# Bounds from the two-particle reduced Hamiltonian: 5 electrons in 6 orbitals of GeS⁺ at 1.88 Å

GeS⁺, with its nuclei 1.88 Å apart along z. We keep 5 electrons in 6 localized ROHF/def2-TZVP orbitals of the doublet, and freeze the other 42. Filled in the mean field: 1 = s(Ge), 2 = π(Ge–S). Half filled: 3 = π′(Ge–S). Empty: 4 = π*(Ge–S), 5 = π*′(Ge–S), 6 = outer hybrid(S). Outer orbitals lie beyond the valence shells.

H = Σ h_pq E_pq + ½ Σ (pq|rs) (E_pq E_rs − δ_qr E_ps), where E_pq = a†_p↑ a_q↑ + a†_p↓ a_q↓. It is defined by these rounded integrals, in units of 10 millihartree, with h_pq = h_qp and (pq|rs) = (qp|rs) = (rs|pq). Any others are zero.
h11 = −188, h22 = −198, h33 = −199, h44 = −161, h55 = −160, h66 = −109, h24 = 3, h26 = −20, h35 = 1, h46 = 1
(11|11) = 45, (11|22) = 24, (11|33) = 23, (11|44) = 35, (11|55) = 35, (11|66) = 20, (22|22) = 44, (22|33) = 40, (22|44) = 29, (22|55) = 27, (22|66) = 35, (33|33) = 46, (33|44) = 27, (33|55) = 28, (33|66) = 33, (44|44) = 34, (44|55) = 30, (44|66) = 24, (55|55) = 34, (55|66) = 22, (66|66) = 32
(12|12) = 1, (13|13) = 1, (14|14) = 7, (15|15) = 7, (23|23) = 2, (24|24) = 5, (25|25) = 1, (26|26) = 5, (34|34) = 1, (35|35) = 4, (36|36) = 1, (45|45) = 2, (46|46) = 1
(11|24) = 5, (11|26) = 3, (11|35) = 5, (11|46) = 1, (22|24) = −6, (22|26) = 7, (22|35) = −4, (22|46) = −3, (33|24) = −5, (33|26) = 7, (33|35) = −6, (33|46) = −3, (44|24) = 3, (44|26) = 4, (44|35) = 2, (55|24) = 2, (55|26) = 3, (55|35) = 3, (66|24) = −5, (66|26) = 4, (66|35) = −4, (66|46) = −2
(12|14) = 2, (13|15) = 2, (14|16) = 1, (23|34) = −1, (23|36) = 1, (23|45) = 1, (24|26) = −2, (24|35) = 4, (24|46) = 1, (25|34) = 1, (26|35) = −1, (26|46) = −2, (35|46) = 1

Proved bounds are rounded outwards, and the gaps between them come from the printed numbers. Means, estimates and other approximate numbers below are rounded one at a time, so a list of them can miss its exact total in the last digit, and one that shows as zero may just be small. The bounds and gains that are used to compare choices come from unrounded coefficients, so a proof with rounded ones can differ from them. Choices that are combined are tuned again together, so their gains do not simply add.

The aim is to bound the lowest energy E of 5 electrons from below, with a proof that diagonalizes only a two-particle matrix.

## A trial state

H is small enough to diagonalize numerically, so we use the ground state and its energy to choose a short trial state, allowing up to nine configurations and 36 determinants in all. For an upper bound, mix these configurations, where |20↑↑↓0⟩ means a†_1↑ a†_1↓ a†_3↑ a†_4↑ a†_5↓ acting on the vacuum, and so on:
φ1 = |2↑2000⟩
φ2 = |0↑2200⟩
φ3 = |0↑2020⟩
φ4 = 2|20↑↑↓0⟩ − |20↑↓↑0⟩ − |20↓↑↑0⟩
φ5 = |2↑0020⟩
φ6 = |2↑↑0↓0⟩ − |2↑↓0↑0⟩
φ7 = |202↑00⟩
φ8 = |022↑00⟩
φ9 = |0↑2↑0↓⟩ − |0↑2↓0↑⟩
The determinant |2↑2000⟩ has the energy −2·188 − 198 − 2·199 + 45 + 46 + 2·24 + 4·23 + 2·40 − 1 − 2·1 − 2 = −666. By the Slater–Condon rules, the lower triangle of ⟨φi|H + 666|φj⟩ is
φ1: 0
φ2: 7, 65
φ3: 7, 2, 65
φ4: −12, 0, 0, 438
φ5: 4, 0, 1, −9, 77
φ6: −2, 0, −4, −27, 16, 61
φ7: 2, −2, 0, −15, 0, 7, 28
φ8: −2, 9, 0, 0, 0, 0, 1, 63
φ9: 2, −14, 0, 0, 0, 0, 0, −5, 252
Take ψ = 50 φ1 − 6 φ2 − 5 φ3 + φ4 − 3 φ5 + 3 φ6 − 4 φ7 + 2 φ8 − φ9. Then ⟨ψ|H + 666|ψ⟩ = −6153 and ⟨ψ|ψ⟩ = 2616, so E ≤ −666 − 6153/2616 ≤ −668.35.

## Putting every pair in the lowest pair state

Each of N particles belongs to N − 1 pairs, so H is the sum over all pairs of M/(N − 1), where M = h(1) + h(2) + (N − 1) v(1, 2) is Coleman's reduced Hamiltonian for two particles, and v is the repulsion. If M's lowest eigenvalue is m, then M − m is a sum of projectors on pair states, each of which contributes the square of an operator that removes a pair. There are N(N − 1)/2 pairs, so E ≥ N m/2.

Write s12 for the singlet pair state of orbitals 1 and 2, t12 for their triplets, and so on. The diagonal of M is 2 h_pp + (N − 1)(pp|pp) for s_pp, and h_pp + h_qq + (N − 1)((pp|qq) ± (pq|pq)) for s_pq and t_pq. All eigenvalues below include the off-diagonal elements too, and were bounded in exact arithmetic.

With N = 5 electrons, the diagonal is
s11 −196, s12 −286, s13 −291, s14 −181, s15 −180, s16 −217, s22 −220, s23 −229, s24 −223, s25 −246, s26 −147, s33 −214, s34 −248, s35 −231, s36 −172, s44 −186, s45 −193, s46 −170, s55 −184, s56 −181, s66 −90
t12 −294, t13 −299, t14 −237, t15 −236, t16 −217, t23 −245, t24 −263, t25 −254, t26 −187, t34 −256, t35 −263, t36 −180, t45 −209, t46 −178, t56 −181
Its lowest singlet and triplet eigenvalues are at least −298.12 and −301.58, so E ≥ −2.5·301.58 = −753.95.

The same can be done with the 7 holes. The completely filled state has the energy −143. Holes repel each other as electrons do, and their one-particle matrix is minus the Fock matrix of that state, h′_pq = −h_pq − Σ_r (2 (pq|rr) − (pr|rq)):
h′11 = −115, h′22 = −142, h′33 = −140, h′44 = −147, h′55 = −144, h′66 = −184, h′24 = 5, h′26 = −23, h′35 = 6, h′46 = 10

With N = 7 holes, the diagonal is
s11 40, s12 −107, s13 −111, s14 −10, s15 −7, s16 −179, s22 −20, s23 −30, s24 −85, s25 −118, s26 −86, s33 −4, s34 −119, s35 −92, s36 −120, s44 −90, s45 −99, s46 −181, s55 −84, s56 −196, s66 −176
t12 −119, t13 −123, t14 −94, t15 −91, t16 −179, t23 −54, t24 −145, t25 −130, t26 −146, t34 −131, t35 −140, t36 −132, t45 −123, t46 −193, t56 −196
Its lowest singlet and triplet eigenvalues are at least −202.45 and −203.84, so E ≥ −143 − 3.5·203.84 = −856.44.

Electrons do better, so go on with electrons. The bound is still about 85.6 below the upper bound.

## Limits on how the pairs can be distributed

From now on let s12 and t12 also stand for the mean numbers of electron pairs in those states, and n1 for the mean number of electrons in orbital 1. Counting pairs gives 4 n1 = 2 s11 + Σ_q (s1q + t1q), over q ≠ 1. The bound lets all 10 pairs sit in one state, which fermions can't do. None of these quantities can be negative:
- 4 − Σ s, summed over all singlet states, which is half the excess of the total spin squared over its least value.
- 1 − n_p + s_pp, 2 − n_p − n_q + 2 s_pq and 6 − 3 n_p − 3 n_q + 2 t_pq, from squaring the operators that add a pair of electrons (the Q condition).
- n_p − 2 s_pp, n_p + s_pq − t_pq and 3 n_p − 3 s_pq − t_pq, from squaring the operators that flip a spin in p, or move a particle from p to q without or with a spin matrix (the G condition).
Subtracting any positive multiples of them from H only lowers it, and changes only the diagonal of M and a constant. Subtracting x s_pq or x t_pq lowers that element by 4x, and subtracting x n_p lowers each element by x for each of its particles in p.

Optimizing all 103 quantities together shows that they could raise the bound to about −703.66 (computed, not proved), and we look for a short proof that comes close to that. We add a few quantities at a time, and stop when the rest would close little of the gap to the upper bound.

## Round 1

The bound so far would be reached by about these numbers of pairs, after sharing out any under 0.1 among the rest:
t13 = 9.62, t15 = 0.38
They imply n ≈ (2.50, 0.00, 2.41, 0.00, 0.10, 0.00), against (1.95, 0.99, 1.98, 0.04, 0.04, 0.00) in ψ. That puts more than two electrons in orbitals 1 and 3. By itself a quantity can help only if it is negative for these numbers, and it can be used most heavily if it is nearly zero in ψ. Each table has a selection of the quantities not yet subtracted. Of those that are clearly negative, it has up to seven that are most negative compared with their effect on M, and any with Σ s. Of those that are clearly positive, it has the one that is smallest in ψ. The last column is what each quantity would add alone, with the best multiples (computed, not proved).

| quantity | for these numbers | in ψ | gain |
| --- | --- | --- | --- |
| 4 − Σ s | 4.00 | 0.00 | 0.0 |
| 1 − n1 + s11 | −1.50 | 0.03 | 43.5 |
| 1 − n3 + s33 | −1.41 | 0.00 | 4.5 |
| 6 − 3 n1 − 3 n2 + 2 t12 | −1.50 | 0.07 | 1.0 |
| 2 − n1 − n3 + 2 s13 | −2.91 | 0.00 | 1.3 |
| n1 + s13 − t13 | −7.12 | 0.02 | 3.2 |
| n3 + s13 − t13 | −7.22 | 0.05 | 3.3 |
| 3 n3 − 3 s13 − t13 | −2.41 | 0.15 | 7.7 |

Optimizing these together, and leaving out those that add little, leads us to subtract
27.7(1 − n1 + s11) + 2(1 − n3 + s33) + 0.4(n3 + s13 − t13)

This leaves the constant 29.7 to pay, and the diagonal of M becomes
s11 −251.4, s12 −258.3, s13 −263.3, s14 −153.3, s15 −152.3, s16 −189.3, s22 −220, s23 −227.4, s24 −223, s25 −246, s26 −147, s33 −218.8, s34 −246.4, s35 −229.4, s36 −170.4, s44 −186, s45 −193, s46 −170, s55 −184, s56 −181, s66 −90
t12 −266.3, t13 −268.1, t14 −209.3, t15 −208.3, t16 −189.3, t23 −243.4, t24 −263, t25 −254, t26 −187, t34 −254.4, t35 −261.4, t36 −178.4, t45 −209, t46 −178, t56 −181
Its lowest singlet and triplet eigenvalues are at least −270.75 and −270.81, so E ≥ −2.5·270.81 − 29.7 = −706.725.

## Where the slack is

As we saw, all the quantities together give about −703.66. They only change the diagonal of M. The full D, Q and G conditions, whose squares also mix different orbitals, would give about −669.96 with the same limit on the spin (both computed, not proved).

The lower bound is at most 38.38 below the upper bound. Evaluating each nonnegative part in ψ shows where that slack lies.

| part | slack |
| --- | --- |
| 27.7(1 − n1 + s11) | 0.71 |
| 2(1 − n3 + s33) | 0.01 |
| 0.4(n3 + s13 − t13) | 0.02 |
| the pairs above the lowest eigenvalue of M | 37.64 |

## Result

So, rounding outwards, −706.73 ≤ E ≤ −668.35 is proved for this Hamiltonian. The window is 38.38 wide (about 384 millihartree). Diagonalizing in floating point gives E ≈ −668.57, which isn't part of the proof.

# The same method for three empty orbitals and two lone pairs of BeAl⁺ at 3.40 Å

BeAl⁺, with its nuclei 3.40 Å apart along z. We keep 4 electrons in 5 localized RHF/cc-pVDZ orbitals, and freeze the other 12. Filled in the mean field: 1 = s(Al), 2 = s(Be). Empty: 3 = px(Al), 4 = py(Al), 5 = pz(Al).

H = Σ h_pq E_pq + ½ Σ (pq|rs) (E_pq E_rs − δ_qr E_ps), where E_pq = a†_p↑ a_q↑ + a†_p↓ a_q↓. It is defined by these rounded integrals, in units of 10 millihartree, with h_pq = h_qp and (pq|rs) = (qp|rs) = (rs|pq). Any others are zero.
h11 = −133, h22 = −116, h33 = −106, h44 = −106, h55 = −106, h12 = −5, h15 = 7, h25 = 2
(11|11) = 37, (11|22) = 17, (11|33) = 32, (11|44) = 32, (11|55) = 32, (22|22) = 34, (22|33) = 16, (22|44) = 16, (22|55) = 20, (33|33) = 31, (33|44) = 28, (33|55) = 27, (44|44) = 31, (44|55) = 27, (55|55) = 31
(12|12) = 1, (13|13) = 7, (14|14) = 7, (15|15) = 7, (25|25) = 3, (34|34) = 2, (35|35) = 2, (45|45) = 2
(11|25) = −4, (22|12) = 1, (22|15) = −3, (22|25) = 5, (33|25) = −3, (44|25) = −3, (55|12) = 1, (55|25) = −3
(12|15) = −2

The aim is to bound the lowest energy E of 4 electrons from below, with a proof that diagonalizes only a two-particle matrix.

## A trial state

H is small enough to diagonalize numerically, so we use the ground state and its energy to choose a short trial state, allowing up to nine configurations and 36 determinants in all. For an upper bound, mix these configurations, where |22000⟩ means a†_1↑ a†_1↓ a†_2↑ a†_2↓ acting on the vacuum, and so on:
φ1 = |22000⟩
φ2 = |02200⟩ + |02020⟩
φ3 = |02002⟩
φ4 = |20002⟩
The determinant |22000⟩ has the energy −2·133 − 2·116 + 37 + 34 + 4·17 − 2·1 = −361. By the Slater–Condon rules, the lower triangle of ⟨φi|H + 361|φj⟩ is
φ1: 0
φ2: 14, 96
φ3: 7, 4, 56
φ4: 3, 0, 1, 65
Take ψ = 20 φ1 − 3 φ2 − 2 φ3 − φ4. Then ⟨ψ|H + 361|ψ⟩ = −1155 and ⟨ψ|ψ⟩ = 423, so E ≤ −361 − 1155/423 ≤ −363.73.

## Putting every pair in the lowest pair state

All eigenvalues below include the off-diagonal elements too, and were bounded in exact arithmetic.

With N = 4 electrons, the diagonal is
s11 −155, s12 −195, s13 −122, s14 −122, s15 −122, s22 −130, s23 −174, s24 −174, s25 −153, s33 −119, s34 −122, s35 −125, s44 −119, s45 −125, s55 −119
t12 −201, t13 −164, t14 −164, t15 −164, t23 −174, t24 −174, t25 −171, t34 −134, t35 −137, t45 −137
Its lowest singlet and triplet eigenvalues are at least −199.63 and −201.54, so E ≥ −2·201.54 = −403.08.

The same can be done with the 6 holes. The completely filled state has the energy −44. Holes repel each other as electrons do, and their one-particle matrix is minus the Fock matrix of that state, h′_pq = −h_pq − Σ_r (2 (pq|rr) − (pr|rq)):
h′11 = −108, h′22 = −52, h′33 = −120, h′44 = −120, h′55 = −123, h′12 = 2, h′15 = −1, h′25 = 14

With N = 6 holes, the diagonal is
s11 −31, s12 −70, s13 −33, s14 −33, s15 −36, s22 66, s23 −92, s24 −92, s25 −60, s33 −85, s34 −90, s35 −98, s44 −85, s45 −98, s55 −91
t12 −80, t13 −103, t14 −103, t15 −106, t23 −92, t24 −92, t25 −90, t34 −110, t35 −118, t45 −118
Its lowest singlet and triplet eigenvalues are at least −113.79 and −118.1, so E ≥ −44 − 3·118.1 = −398.3.

Holes do better, so go on with holes. The bound is still about 34.6 below the upper bound.

## Limits on how the pairs can be distributed

From now on let s12 and t12 also stand for the mean numbers of hole pairs in those states, and n1 for the mean number of holes in orbital 1. Counting pairs gives 5 n1 = 2 s11 + Σ_q (s1q + t1q), over q ≠ 1. The bound lets all 15 pairs sit in one state, which fermions can't do. None of these quantities can be negative:
- 6 − Σ s, summed over all singlet states, which is half the excess of the total spin squared over its least value.
- 1 − n_p + s_pp, 2 − n_p − n_q + 2 s_pq and 6 − 3 n_p − 3 n_q + 2 t_pq, from squaring the operators that add a pair of holes (the D condition).
- n_p − 2 s_pp, n_p + s_pq − t_pq and 3 n_p − 3 s_pq − t_pq, from squaring the operators that flip a spin in p, or move a particle from p to q without or with a spin matrix (the G condition).
Subtracting x s_pq or x t_pq lowers that element by 5x, and subtracting x n_p lowers each element by x for each of its particles in p.

Optimizing all 71 quantities together shows that they could raise the bound to about −368.46 (computed, not proved), and we look for a short proof that comes close to that.

## Round 1

The bound so far would be reached by about these numbers of pairs, after sharing out any under 0.1 among the rest:
t35 = 7.5, t45 = 7.5
They imply n ≈ (0.00, 0.00, 1.50, 1.50, 3.00), against (0.10, 0.00, 1.96, 1.96, 1.98) in ψ. That puts more than two holes in orbital 5. The last column is what each quantity would add alone, with the best multiples (computed, not proved).

| quantity | for these numbers | in ψ | gain |
| --- | --- | --- | --- |
| 6 − Σ s | 6.00 | 0.00 | 0.0 |
| 1 − n5 + s55 | −2.00 | 0.01 | 4.0 |
| 6 − 3 n1 − 3 n5 + 2 t15 | −3.00 | 0.01 | 4.4 |
| 6 − 3 n2 − 3 n5 + 2 t25 | −3.00 | 0.06 | 7.1 |
| n3 + s35 − t35 | −6.00 | 0.02 | 0.0 |
| n5 + s35 − t35 | −4.50 | 0.04 | 0.0 |
| n4 + s45 − t45 | −6.00 | 0.02 | 0.0 |
| n5 + s45 − t45 | −4.50 | 0.04 | 0.0 |

Optimizing these together, and leaving out those that add little, leads us to subtract
0.7(6 − Σ s) + 1.5(n5 + s35 − t35) + 1.9(n4 + s45 − t45)

This leaves the constant 4.2 to pay, and the diagonal of M becomes
s11 −27.5, s12 −66.5, s13 −29.5, s14 −31.4, s15 −34, s22 69.5, s23 −88.5, s24 −90.4, s25 −58, s33 −81.5, s34 −88.4, s35 −103.5, s44 −85.3, s45 −107.4, s55 −90.5
t12 −80, t13 −103, t14 −104.9, t15 −107.5, t23 −92, t24 −93.9, t25 −91.5, t34 −111.9, t35 −112, t45 −111.9
Its lowest singlet and triplet eigenvalues are at least −111.91 and −112.15, so E ≥ −44 − 3·112.15 − 4.2 = −384.65.

## Round 2

The bound so far would be reached by about these numbers of pairs, after sharing out any under 0.1 among the rest:
s11 = 2.06, s25 = 0.17, s33 = 0.72, s44 = 1.09, s55 = 1.98, t34 = 5.53, t35 = 1.51, t45 = 1.94
They imply n ≈ (0.82, 0.03, 1.70, 1.93, 1.52).

| quantity | for these numbers | in ψ | gain |
| --- | --- | --- | --- |
| n1 − 2 s11 | −3.30 | 0.00 | 4.2 |
| n3 − 2 s33 | 0.26 | 0.00 | 0.0 |
| n5 − 2 s55 | −2.44 | 0.00 | 1.4 |
| 6 − 3 n1 − 3 n3 + 2 t13 | −1.56 | 0.00 | 0.9 |
| 6 − 3 n1 − 3 n4 + 2 t14 | −2.26 | 0.00 | 1.2 |
| 2 − n3 − n4 + 2 s34 | −1.63 | 0.00 | 1.3 |
| n3 + s34 − t34 | −3.83 | 0.04 | 1.5 |
| n4 + s34 − t34 | −3.60 | 0.04 | 1.6 |

Optimizing these together with the ones subtracted earlier, and leaving out those that add little, leads us to subtract, in all,
1.5(n1 − 2 s11) + 0.4(6 − 3 n1 − 3 n4 + 2 t14) + 1.8(n5 + s35 − t35) + 2(n4 + s45 − t45)

This leaves the constant 2.4 to pay, and the diagonal of M becomes
s11 −16.6, s12 −70.3, s13 −33.3, s14 −34.1, s15 −38.1, s22 66, s23 −92, s24 −92.8, s25 −61.8, s33 −85, s34 −90.8, s35 −108.8, s44 −86.6, s45 −110.6, s55 −94.6
t12 −80.3, t13 −103.3, t14 −108.1, t15 −108.1, t23 −92, t24 −92.8, t25 −91.8, t34 −110.8, t35 −110.8, t45 −110.6
Its lowest singlet and triplet eigenvalues are at least −110.92 and −110.97, so E ≥ −44 − 3·110.97 − 2.4 = −379.31.

## Round 3

This round allows every quantity subtracted earlier, including any since left out. With those, the best bound would be reached by about these numbers of pairs, after sharing out any under 0.1 among the rest:
s11 = 0.85, s33 = 0.27, s44 = 0.36, s55 = 1.62, t15 = 6.65, t25 = 1.35, t34 = 0.64, t35 = 2.91, t45 = 0.35
They imply n ≈ (1.67, 0.27, 0.82, 0.34, 2.90).

| quantity | for these numbers | in ψ | gain |
| --- | --- | --- | --- |
| n2 − 2 s22 | 0.27 | 0.00 | 0.0 |
| 6 − 3 n1 − 3 n3 + 2 t13 | −1.46 | 0.00 | 0.0 |
| 2 − n1 − n5 + 2 s15 | −2.57 | 0.00 | 0.2 |
| n1 + s15 − t15 | −4.98 | 0.02 | 0.1 |
| n5 + s15 − t15 | −3.75 | 1.89 | 0.0 |
| 2 − n3 − n5 + 2 s35 | −1.72 | 0.00 | 0.4 |
| n3 + s35 − t35 | −2.09 | 0.02 | 0.2 |
| 6 − 3 n4 − 3 n5 + 2 t45 | −3.03 | 0.00 | 0.0 |

Optimizing these together with the ones subtracted earlier would add only about 0.41, so we stop short of what all the quantities together give.

## Where the slack is

As we saw, all the quantities together give about −368.46. They only change the diagonal of M. The full D, Q and G conditions, whose squares also mix different orbitals, would give about −364.09 with the same limit on the spin (both computed, not proved).

The lower bound is at most 15.58 below the upper bound.

| part | slack |
| --- | --- |
| 1.5(n1 − 2 s11) | 0.00 |
| 0.4(6 − 3 n1 − 3 n4 + 2 t14) | 0.00 |
| 1.8(n5 + s35 − t35) | 0.08 |
| 2(n4 + s45 − t45) | 0.05 |
| the pairs above the lowest eigenvalue of M | 15.46 |
| rounding of the total and of the rows above | −0.01 |

## Result

So −379.31 ≤ E ≤ −363.73 is proved for this Hamiltonian. The window is 15.58 wide (about 156 millihartree). Diagonalizing in floating point gives E ≈ −363.95, which isn't part of the proof.

# The same method for 7 electrons in 6 orbitals of the radical [BH2][Ga][Cl] with its Ga–Cl bond stretched to 4.45 Å

The radical BClGaH₂ (SMILES [BH2][Ga][Cl]), with its Ga–Cl bond stretched from 2.15 to 4.45 Å. Its heavy atoms lie in the xy plane. Bond lengths in Å: B–Ga 2.05. We keep 7 electrons in 6 delocalized ROHF/def2-SVP orbitals of the doublet, named by their main parts, and freeze the other 48. Filled in the mean field: 1 = s(Ga) + σ(B–Ga), 2 = pz(Cl), 3 = s(Ga) − σ(B–Ga). Half filled: 4 = p(Cl). Empty: 5 = p(Ga), 6 = σ*(B–Ga).

H = Σ h_pq E_pq + ½ Σ (pq|rs) (E_pq E_rs − δ_qr E_ps), where E_pq = a†_p↑ a_q↑ + a†_p↓ a_q↓. It is defined by these rounded integrals, in units of 10 millihartree, with h_pq = h_qp and (pq|rs) = (qp|rs) = (rs|pq). Any others are zero.
h11 = −183, h22 = −192, h33 = −158, h44 = −194, h55 = −139, h66 = −119, h13 = 1, h15 = −1, h16 = 6, h34 = −4, h35 = −3, h36 = 1, h45 = 1, h46 = 1
(11|11) = 42, (11|22) = 10, (11|33) = 32, (11|44) = 11, (11|55) = 31, (11|66) = 37, (22|22) = 54, (22|33) = 13, (22|44) = 48, (22|55) = 12, (22|66) = 11, (33|33) = 32, (33|44) = 13, (33|55) = 28, (33|66) = 30, (44|44) = 54, (44|55) = 12, (44|66) = 12, (55|55) = 32, (55|66) = 27, (66|66) = 35
(13|13) = 8, (15|15) = 5, (16|16) = 6, (24|24) = 3, (35|35) = 3, (36|36) = 6, (56|56) = 2
(11|13) = −6, (11|15) = −1, (11|16) = −1, (11|34) = −2, (11|36) = −5, (11|46) = 1, (11|56) = −1, (22|13) = 2, (22|15) = 1, (22|34) = 3, (22|35) = 1, (22|36) = 2, (22|45) = −1, (22|46) = −1, (33|16) = 1, (33|34) = −2, (44|13) = 2, (44|15) = 1, (44|34) = 3, (44|35) = 1, (44|36) = 2, (44|45) = −1, (44|46) = −1, (55|13) = 2, (55|15) = 1, (55|16) = −4, (55|34) = −2, (55|36) = 1, (66|13) = −5, (66|15) = −1, (66|16) = 1, (66|34) = −2, (66|35) = 1, (66|36) = −5, (66|46) = 1, (66|56) = −1
(13|14) = −1, (13|16) = −3, (13|36) = 6, (13|56) = 1, (15|35) = 3, (15|36) = 1, (15|56) = −2, (16|35) = 1, (16|36) = −3, (36|46) = −1, (36|56) = 1

The aim is to bound the lowest energy E of 7 electrons from below, with a proof that diagonalizes only a two-particle matrix.

## A trial state

H is small enough to diagonalize numerically, so we use the ground state and its energy to choose a short trial state, allowing up to nine configurations and 36 determinants in all. For an upper bound, mix these configurations, where |↑↑↓220⟩ means a†_1↑ a†_2↑ a†_3↓ a†_4↑ a†_4↓ a†_5↑ a†_5↓ acting on the vacuum, and so on:
φ1 = |2↑2200⟩
φ2 = |2↑0202⟩
φ3 = |0↑2220⟩
φ4 = |↑↑↓220⟩ − |↓↑↑220⟩
φ5 = |0↑2202⟩
φ6 = |↑↑↓202⟩ − |↓↑↑202⟩
φ7 = |2↑0220⟩
φ8 = |↑↑220↓⟩ − |↓↑220↑⟩
φ9 = |↑↑↓2↑↓⟩ − |↑↑↓2↓↑⟩ − |↓↑↑2↑↓⟩ + |↓↑↑2↓↑⟩
The determinant |2↑2200⟩ has the energy −2·183 − 192 − 2·158 − 2·194 + 42 + 32 + 54 + 2·10 + 4·32 + 4·11 + 2·13 + 2·48 + 4·13 − 2·8 − 3 = −787. By the Slater–Condon rules, the lower triangle of ⟨φi|H + 787|φj⟩ is
φ1: 0
φ2: 6, 97
φ3: 5, 0, 80
φ4: 6, 0, −16, 120
φ5: 6, 8, 2, 0, 123
φ6: −6, 12, 0, 4, 0, 226
φ7: 3, 2, 8, −4, 0, 0, 34
φ8: −2, 12, 4, 0, −6, −6, 0, 132
φ9: 4, −2, −2, −4, −2, −8, −2, −4, 328
Take ψ = 50 φ1 − 3 φ2 − 3 φ3 − 3 φ4 − 2 φ5 + 2 φ6 − 4 φ7 + φ8 − φ9. Then ⟨ψ|H + 787|ψ⟩ = −4571 and ⟨ψ|ψ⟩ = 2570, so E ≤ −787 − 4571/2570 ≤ −788.77.

## Putting every pair in the lowest pair state

All eigenvalues below include the off-diagonal elements too, and were bounded in exact arithmetic.

With N = 7 electrons, the diagonal is
s11 −114, s12 −315, s13 −101, s14 −311, s15 −106, s16 −44, s22 −60, s23 −272, s24 −80, s25 −259, s26 −245, s33 −124, s34 −274, s35 −111, s36 −61, s44 −64, s45 −261, s46 −241, s55 −86, s56 −84, s66 −28
t12 −315, t13 −197, t14 −311, t15 −166, t16 −116, t23 −272, t24 −116, t25 −259, t26 −245, t34 −274, t35 −147, t36 −133, t45 −261, t46 −241, t56 −108
Its lowest singlet and triplet eigenvalues are at least −319.02 and −319.03, so E ≥ −3.5·319.03 = −1116.605.

The same can be done with the 5 holes. The completely filled state has the energy −479. Holes repel each other as electrons do, and their one-particle matrix is minus the Fock matrix of that state, h′_pq = −h_pq − Σ_r (2 (pq|rr) − (pr|rq)):
h′11 = −82, h′22 = −47, h′33 = −89, h′44 = −49, h′55 = −103, h′66 = −136, h′13 = 3, h′15 = −1, h′16 = 4, h′34 = 7, h′35 = −2, h′36 = 1, h′45 = 2, h′46 = −1, h′56 = 3

With N = 5 holes, the diagonal is
s11 4, s12 −89, s13 −11, s14 −87, s15 −41, s16 −46, s22 122, s23 −84, s24 108, s25 −102, s26 −139, s33 −50, s34 −86, s35 −68, s36 −81, s44 118, s45 −104, s46 −137, s55 −78, s56 −123, s66 −132
t12 −89, t13 −75, t14 −87, t15 −81, t16 −94, t23 −84, t24 84, t25 −102, t26 −139, t34 −86, t35 −92, t36 −129, t45 −104, t46 −137, t56 −139
Its lowest singlet and triplet eigenvalues are at least −151.97 and −142.79, so E ≥ −479 − 2.5·151.97 = −858.925.

Holes do better, so go on with holes. The bound is still about 70.2 below the upper bound.

## Limits on how the pairs can be distributed

From now on let s12 and t12 also stand for the mean numbers of hole pairs in those states, and n1 for the mean number of holes in orbital 1. Counting pairs gives 4 n1 = 2 s11 + Σ_q (s1q + t1q), over q ≠ 1. None of these quantities can be negative:
- 4 − Σ s, summed over all singlet states, which is half the excess of the total spin squared over its least value.
- 1 − n_p + s_pp, 2 − n_p − n_q + 2 s_pq and 6 − 3 n_p − 3 n_q + 2 t_pq, from squaring the operators that add a pair of holes (the D condition).
- n_p − 2 s_pp, n_p + s_pq − t_pq and 3 n_p − 3 s_pq − t_pq, from squaring the operators that flip a spin in p, or move a particle from p to q without or with a spin matrix (the G condition).
Subtracting x s_pq or x t_pq lowers that element by 4x, and subtracting x n_p lowers each element by x for each of its particles in p.

Optimizing all 103 quantities together shows that they could raise the bound to about −817.89 (computed, not proved), and we look for a short proof that comes close to that.

## Round 1

The bound so far would be reached by about these numbers of pairs, after sharing out any under 0.1 among the rest:
s33 = 0.52, s34 = 0.13, s36 = 1.1, s46 = 0.47, s66 = 7.78
They imply n ≈ (0.00, 0.00, 0.57, 0.15, 0.00, 4.28), against (0.02, 1.00, 0.03, 0.00, 1.96, 1.98) in ψ. That puts more than two holes in orbital 6. The last column is what each quantity would add alone, with the best multiples (computed, not proved).

| quantity | for these numbers | in ψ | gain |
| --- | --- | --- | --- |
| 4 − Σ s | −6.00 | 0.00 | 13.8 |
| 1 − n2 + s22 | 1.00 | 0.00 | 0.0 |
| n6 − 2 s66 | −11.28 | 0.00 | 18.1 |
| 6 − 3 n1 − 3 n6 + 2 t16 | −6.85 | 0.03 | 29.8 |
| 6 − 3 n2 − 3 n6 + 2 t26 | −6.85 | 0.03 | 10.3 |
| 6 − 3 n3 − 3 n6 + 2 t36 | −8.55 | 0.02 | 17.4 |
| 6 − 3 n4 − 3 n6 + 2 t46 | −7.30 | 0.06 | 11.7 |
| 6 − 3 n5 − 3 n6 + 2 t56 | −6.85 | 0.00 | 10.2 |

Optimizing these together, and leaving out those that add little, leads us to subtract
7(6 − 3 n1 − 3 n6 + 2 t16)

This leaves the constant 42 to pay, and the diagonal of M becomes
s11 46, s12 −68, s13 10, s14 −66, s15 −20, s16 −4, s22 122, s23 −84, s24 108, s25 −102, s26 −118, s33 −50, s34 −86, s35 −68, s36 −60, s44 118, s45 −104, s46 −116, s55 −78, s56 −102, s66 −90
t12 −68, t13 −54, t14 −66, t15 −60, t16 −108, t23 −84, t24 84, t25 −102, t26 −118, t34 −86, t35 −92, t36 −108, t45 −104, t46 −116, t56 −118
Its lowest singlet and triplet eigenvalues are at least −122.26 and −123.27, so E ≥ −479 − 2.5·123.27 − 42 = −829.175.

## Round 2

The bound so far would be reached by about these numbers of pairs, after sharing out any under 0.1 among the rest:
t16 = 1.09, t34 = 0.11, t36 = 1.01, t46 = 2.4, t56 = 5.39
They imply n ≈ (0.27, 0.00, 0.28, 0.63, 1.35, 2.47).

| quantity | for these numbers | in ψ | gain |
| --- | --- | --- | --- |
| 4 − Σ s | 4.00 | 0.00 | 0.0 |
| 1 − n6 + s66 | −1.47 | 0.01 | 3.0 |
| 6 − 3 n2 − 3 n6 + 2 t26 | −1.42 | 0.03 | 0.7 |
| 2 − n4 − n6 + 2 s46 | −1.10 | 0.02 | 0.2 |
| n4 + s46 − t46 | −1.77 | 0.00 | 0.4 |
| 2 − n5 − n6 + 2 s56 | −1.82 | 0.00 | 2.0 |
| n5 + s56 − t56 | −4.04 | 0.02 | 2.9 |
| n6 + s56 − t56 | −2.92 | 0.04 | 1.3 |

Optimizing these together with the ones subtracted earlier, and leaving out those that add little, leads us to subtract, in all,
1.2(4 − Σ s) + 4.6(1 − n6 + s66) + 8.5(6 − 3 n1 − 3 n6 + 2 t16) + 0.1(6 − 3 n2 − 3 n6 + 2 t26) + 2.2(n5 + s56 − t56)

This leaves the constant 61 to pay, and the diagonal of M becomes
s11 59.8, s12 −58.4, s13 19.3, s14 −56.7, s15 −12.9, s16 14.7, s22 127.4, s23 −78.9, s24 113.1, s25 −99.1, s26 −103.5, s33 −45.2, s34 −81.2, s35 −65.4, s36 −45.8, s44 122.8, s45 −101.4, s46 −101.8, s55 −77.6, s56 −98.8, s66 −84.8
t12 −63.2, t13 −49.5, t14 −61.5, t15 −57.7, t16 −106.1, t23 −83.7, t24 84.3, t25 −103.9, t26 −109.1, t34 −86, t35 −94.2, t36 −98.6, t45 −106.2, t46 −106.6, t56 −102
Its lowest singlet and triplet eigenvalues are at least −113.34 and −113.35, so E ≥ −479 − 2.5·113.35 − 61 = −823.375.

## Round 3

The bound so far would be reached by about these numbers of pairs, after sharing out any under 0.1 among the rest:
s33 = 0.28, s34 = 0.38, s35 = 0.2, s36 = 0.17, s46 = 0.94, s56 = 0.39, s66 = 1.57, t16 = 1.33, t23 = 0.15, t26 = 1.4, t34 = 0.12, t36 = 0.62, t46 = 1.58, t56 = 0.87
They imply n ≈ (0.33, 0.39, 0.55, 0.76, 0.37, 2.61).

| quantity | for these numbers | in ψ | gain |
| --- | --- | --- | --- |
| 1 − n2 + s22 | 0.61 | 0.00 | 0.0 |
| 2 − n1 − n6 + 2 s16 | −0.94 | 0.01 | 2.1 |
| n1 + s16 − t16 | −1.00 | 0.01 | 2.4 |
| 2 − n2 − n6 + 2 s26 | −1.00 | 0.01 | 1.0 |
| n2 + s26 − t26 | −1.01 | 0.01 | 1.7 |
| 6 − 3 n3 − 3 n6 + 2 t36 | −2.24 | 0.02 | 1.7 |
| 3 n4 − 3 s46 − t46 | −2.14 | 0.00 | 2.0 |
| 6 − 3 n5 − 3 n6 + 2 t56 | −1.19 | 0.00 | 1.8 |

Optimizing these together with the ones subtracted earlier, and leaving out those that add little, leads us to subtract, in all,
3(1 − n6 + s66) + 9.2(6 − 3 n1 − 3 n6 + 2 t16) + 5.6(n1 + s16 − t16) + 0.7(6 − 3 n3 − 3 n6 + 2 t36) + 1.1(3 n4 − 3 s46 − t46) + 0.8(n5 + s56 − t56)

This leaves the constant 62.4 to pay, and the diagonal of M becomes
s11 48, s12 −67, s13 13.1, s14 −68.3, s15 −19.8, s16 −13.7, s22 122, s23 −81.9, s24 104.7, s25 −102.8, s26 −106.3, s33 −45.8, s34 −87.2, s35 −66.7, s36 −46.2, s44 111.4, s45 −108.1, s46 −94.4, s55 −79.6, s56 −94.3, s66 −78.6
t12 −67, t13 −50.9, t14 −68.3, t15 −59.8, t16 −90.5, t23 −81.9, t24 80.7, t25 −102.8, t26 −106.3, t34 −87.2, t35 −90.7, t36 −99.8, t45 −108.1, t46 −103.2, t56 −103.9
Its lowest singlet and triplet eigenvalues are at least −111.14 and −111.13, so E ≥ −479 − 2.5·111.14 − 62.4 = −819.25.

## Where the slack is

As we saw, all the quantities together give about −817.89. They only change the diagonal of M. The full D, Q and G conditions, whose squares also mix different orbitals, would give about −789.19 with the same limit on the spin (both computed, not proved).

The lower bound is at most 30.48 below the upper bound.

| part | slack |
| --- | --- |
| 3(1 − n6 + s66) | 0.02 |
| 9.2(6 − 3 n1 − 3 n6 + 2 t16) | 0.30 |
| 5.6(n1 + s16 − t16) | 0.05 |
| 0.7(6 − 3 n3 − 3 n6 + 2 t36) | 0.02 |
| 1.1(3 n4 − 3 s46 − t46) | 0.00 |
| 0.8(n5 + s56 − t56) | 0.02 |
| the pairs above the lowest eigenvalue of M | 30.07 |

## Result

So −819.25 ≤ E ≤ −788.77 is proved for this Hamiltonian. The window is 30.48 wide (about 305 millihartree). Diagonalizing in floating point gives E ≈ −788.98, which isn't part of the proof.